Does a stack of three dielectric layers reflect at every angle up to 90°?

An infinite stack of period 1 has thicknesses d = 0.3, 0.4 and 0.3 and permittivities ε = 10, 4 and 16. Let ν be the period over the vacuum wavelength, and λ = (2πν)². Light that has angle θ in vacuum obeys −(p u′)′ = λ w u, with p = 1 and w = ε − sin²θ for TE waves, or p = 1/ε and w = 1 − sin²θ/ε for TM waves. The first gap runs from ν₁ to ν₂. Is any frequency in it for both polarizations and all θ ≤ 90°?

Bounds are rounded outwards (lower ones down, upper ones up). Percentages come from the printed numbers.

As θ grows w falls, so by min–max every edge rises, and only ν₂ at 0° and ν₁ at 90° matter. At 0° the two polarizations have the same bands, so start there with TE. The edges are the two lowest antiperiodic eigenvalues λⱼ = 1/xⱼ, and by Hadamard's theorem the period's transfer matrix has (2 + tr T)/4 = Π(1 − λxⱼ). A layer with r = d/p, m = wd and φ² = λrm multiplies (u, pu′) by [[cos φ, r sin φ/φ], [−λm sin φ/φ, cos φ]]. The running product T is a power series with exact rational coefficients, shown here cut short and rounded:

through layer | r | m | T₁₁ | T₁₂ | T₂₁ | T₂₂
1 | 0.3 | 3 | 1 − 0.45λ + 0.03375λ² | 0.3 − 0.045λ | −3λ + 0.45λ² | 1 − 0.45λ + 0.03375λ²
2 | 0.4 | 1.6 | 1 − 1.97λ + 0.50282λ² | 0.7 − 0.36367λ | −4.6λ + 2.3007λ² | 1 − 1.25λ + 0.31802λ²
3 | 0.3 | 4.8 | 1 − 4.07λ + 3.0290λ² | 1 − 1.3147λ | −9.4λ + 16.221λ² | 1 − 5.33λ + 3.8564λ²

The full, unrounded product has
(2 + tr T)/4 ≈ 1 − 2.35 λ + 1.721358 λ² − 0.5000280 λ³ + 0.07767457 λ⁴ − 0.007504804 λ⁵ + …

The xⱼ are the Green's operator's eigenvalues, all positive, and Newton's identities give its traces sₙ = Σ xⱼⁿ:
s₁ = Σr Σm/4 = 1×9.4/4 = 2.35
s₂ ≈ 2.35 s₁ − 1.721358 × 2 ≈ 2.079784
s₃ ≈ 2.35 s₂ − 1.721358 s₁ + 0.5000280 × 3 ≈ 2.342385
s₄ ≈ 2.35 s₃ − 1.721358 s₂ + 0.5000280 s₁ − 0.07767457 × 4 ≈ 2.788919
s₅ ≈ 2.35 s₄ − 1.721358 s₃ + 0.5000280 s₂ − 0.07767457 s₁ + 0.007504804 × 5 ≈ 3.416816

Since x₁ ≤ s₁, ν₁ ≥ 0.103 (Lyapunov, Krein). The ratio sₙ/sₙ₋₁ bounds x₁ from below, being a weighted mean of the xⱼ. Likewise the roots of (s₃ − xs₂)(s₅ − xs₄) = (s₄ − xs₃)² are Ritz values, and bound x₁ and x₂ from below. From these s₂ to s₅, x² − 1.82892x + 0.718886 ≈ 0, so x₁ ≥ 1.2570 and x₂ ≥ 0.571. Each leaves less of s₅ for the other: x₁⁵ + x₂⁵ ≤ s₅, with x₂ ≤ x₁, gives x₁ ≤ 1.2740 and x₂ ≤ 0.775. The exact traces confirm all four. Without rounding, in terms of ν = 1/(2π√x), and ending at other traces, against a true gap of about 0.0532045 (uncertified, from the roots of 2 + tr T):

last trace | ν₁ | ν₂ | share of the gap proved
1 | ≥ 0.103 | ≥ 0.146 | none
2 | [0.132, 0.170] | ≥ 0.157 | none
3 | [0.138, 0.150] | ≥ 0.161 | 20.7%
4 | [0.1400, 0.1450] | [0.167, 0.339] | 41.3%
5 | [0.14100, 0.14196] | [0.180, 0.211] | 71.5%
6 | [0.141288, 0.141376] | [0.1913, 0.1967] | 93.8%
7 | [0.1413167, 0.1413238] | [0.19400, 0.19484] | 99.0%
8 | [0.1413190, 0.1413197] | [0.19444, 0.19457] | 99.8%
9 | [0.1413192, 0.1413194] | [0.194511, 0.194531] | 99.98%

For TM at 90°:

through layer | r | m | T₁₁ | T₁₂ | T₂₁ | T₂₂
1 | 3 | 0.27 | 1 − 0.405λ + 0.0273375λ² | 3 − 0.405λ | −0.27λ + 0.03645λ² | 1 − 0.405λ + 0.0273375λ²
2 | 1.6 | 0.3 | 1 − 1.077λ + 0.22702λ² | 4.6 − 1.901λ | −0.57λ + 0.24675λ² | 1 − 1.545λ + 0.32764λ²
3 | 4.8 | 0.28125 | 1 − 4.488λ + 2.8299λ² | 9.4 − 13.502λ | −0.85125λ + 0.99769λ² | 1 − 3.5138λ + 2.2722λ²

The full, unrounded product has
(2 + tr T)/4 ≈ 1 − 2.0004375 λ + 1.275533 λ² − 0.3233331 λ³ + 0.04383854 λ⁴ − 0.003696817 λ⁵ + …

s₁ = Σr Σm/4 = 9.4×0.85125/4 = 2.0004375
s₂ ≈ 2.0004375 s₁ − 1.275533 × 2 ≈ 1.450684
s₃ ≈ 2.0004375 s₂ − 1.275533 s₁ + 0.3233331 × 3 ≈ 1.320378
s₄ ≈ 2.0004375 s₃ − 1.275533 s₂ + 0.3233331 s₁ − 0.04383854 × 4 ≈ 1.262392
s₅ ≈ 2.0004375 s₄ − 1.275533 s₃ + 0.3233331 s₂ − 0.04383854 s₁ + 0.003696817 × 5 ≈ 1.240993

From these s₂ to s₅, x² − 1.51766x + 0.511138 ≈ 0, so x₁ ≥ 1.0131 and x₂ ≥ 0.504. Then x₁ ≤ 1.0386 and x₂ ≤ 0.705. The exact traces confirm all four. Without rounding, in terms of ν = 1/(2π√x), and ending at other traces, against a true gap of about 0.04671:

last trace | ν₁ | ν₂ | share of the gap proved
1 | ≥ 0.112 | ≥ 0.159 | none
2 | [0.145, 0.187] | ≥ 0.172 | none
3 | [0.151, 0.167] | ≥ 0.174 | 15.0%
4 | [0.1545, 0.1619] | [0.179, 0.387] | 36.6%
5 | [0.1561, 0.1582] | [0.189, 0.225] | 65.9%
6 | [0.15678, 0.15701] | [0.2000, 0.2063] | 92.0%
7 | [0.156861, 0.156880] | [0.20302, 0.20394] | 98.8%
8 | [0.1568679, 0.1568696] | [0.20349, 0.20363] | 99.8%
9 | [0.1568685, 0.1568687] | [0.203564, 0.203584] | 99.97%

So ν₁ at 90° lies in [0.1568685, 0.1568687] for TM, and nine traces likewise put it in [0.14726, 0.14727] for TE, against [0.194511, 0.194531] for ν₂ at 0°. Hence 0.1568687 < ν < 0.194511 is in the gap throughout, which is 71% of the gap proved at 0°.